Quantum free energy of a triangle of quartic wells at T = 1/2

With ħ and Boltzmann's constant 1, H = (p_x² + p_y² + p_z²)/2 + V on the whole of space, and V = (1/2)x² + (1/4)xy + (1/4)xz + (1/2)y² + (1/4)yz + (1/2)z² + (1/2)x⁴ + (1/2)y⁴ + (1/2)z⁴. Bound F = −T ln Z, where Z = tr e^(−H/T).

Bounds are rounded outwards (lower ones down, upper ones up), and the gaps between them come from the printed numbers, unless stated otherwise.

Take a Gaussian state centred at 0 with covariances [13/40, −1/40, −1/40; −1/40, 13/40, −1/40; −1/40, −1/40, 13/40] in position and [15/17, 1/17, 1/17; 1/17, 15/17, 1/17; 1/17, 1/17, 15/17] in momentum. By Wick, ⟨x⁴⟩ ≈ 0.31688, ⟨y⁴⟩ ≈ 0.31688, ⟨z⁴⟩ ≈ 0.31688, ⟨x²⟩ ≈ 0.3250, ⟨xy⟩ ≈ −0.0250, ⟨xz⟩ ≈ −0.0250, ⟨y²⟩ ≈ 0.3250, ⟨yz⟩ ≈ −0.0250 and ⟨z²⟩ ≈ 0.3250, so ⟨H⟩ ≈ 1.32353 + 0.15844 + 0.15844 + 0.15844 + 0.16250 − 0.00625 − 0.00625 + 0.16250 − 0.00625 + 0.16250 ≈ 2.2676. The covariances' product has eigenvalues (n + ½)² = 11/40, 49/170, 49/170, and those Bose occupations give the entropy S = Σ[(n + 1)ln(n + 1) − n ln n] ≈ 0.4338. Any state has ⟨H⟩ − TS ≥ F (Gibbs–Bogoliubov), so F ≤ 2.0507.

Oscillator states |n,m,l⟩ of frequencies 5/3, 5/3 and 5/3 have ⟨H⟩ = (27/100)n² + (27/100)m² + (27/100)l² + (421/300)n + (421/300)m + (421/300)l + 421/200, whose lowest values are 2.105, 3.778, 3.778, 3.778, 5.452, 5.452, 5.452. By Peierls's inequality their Boltzmann factors sum to at most Z, so all those with n, m, l ≤ 9 together give F ≤ 2.0525.

From below, V = (9/10)x² + (1/4)xy + (1/4)xz + (9/10)y² + (1/4)yz + (9/10)z² − 6/25 + P with P = (1/2)(x² − 2/5)² + (1/2)(y² − 2/5)² + (1/2)(z² − 2/5)² ≥ 0. Dropping P lowers every level, and leaves a harmonic well with floor −6/25, Hessian [9/5, 1/4, 1/4; 1/4, 9/5, 1/4; 1/4, 1/4, 9/5] and ω² = 31/20, 31/20, 23/10. The floor plus Σ T ln(2 sinh(ω/2T)), about −0.2400 + 0.5792 + 0.5792 + 0.7336, gives F ≥ 1.6520.

Another split, picked for its gap in a larger basis, is V = (17/6)x² + (1/4)xy + (1/4)xz + (17/6)y² + (1/4)yz + (17/6)z² − 49/6 + P with P = (1/2)(x² − 7/3)² + (1/2)(y² − 7/3)² + (1/2)(z² − 7/3)². Now keep P, and let Π project on the harmonic well's states of few quanta. The levels of ΠHΠ bound F from above. Replacing P by the smaller PΠ(ΠPΠ)⁻¹ΠP (Bazley–Fox) bounds it from below, and changes only finitely many harmonic levels, so the rest sum exactly. Gaps are relative to the estimated mean energy above V's minimum, Δ ≈ 2.27.
quanta | states | F ≥ | F ≤ | gap/Δ | time
1 | 4 | −0.801 | 2.244 | 134% | <0.01 s
2 | 10 | 1.126 | 2.055 | 41% | 0.01 s
3 | 20 | 1.971 | 2.035 | 2.8% | 0.02 s
4 | 35 | 2.0210 | 2.0266 | 0.25% | 0.02 s
6 | 84 | 2.02409 | 2.02443 | 0.015% | 0.08 s
8 | 165 | 2.024212 | 2.024240 | 0.0012% | 0.2 s
11 | 364 | 2.0242215 | 2.0242226 | 4.8×10⁻⁵% | 1 s
With 20 states the first levels lie in [2.07, 2.10], [3.61, 3.65], [3.61, 3.65], [3.84, 3.88], [4.14, 5.54], [4.14, 5.54], [4.16, 5.69]. With the first split, 84 states would leave an unrounded gap of 0.12% of Δ. That split's harmonic bound beats the first row's lower bound.

These are the bounds on F over a range of temperatures, with each simple method's parameters chosen anew.
T | harmonic: F ≥ | 364 states | Gaussian: F ≤ | Peierls: F ≤
1 | 0.888 | [1.468, 1.469] | 1.532 | 1.522
1/2 | 1.652 | [2.024, 2.025] | 2.051 | 2.053
1/4 | 1.759 | [2.082, 2.083] | 2.103 | 2.105
1/8 | 1.763 | [2.083, 2.084] | 2.103 | 2.105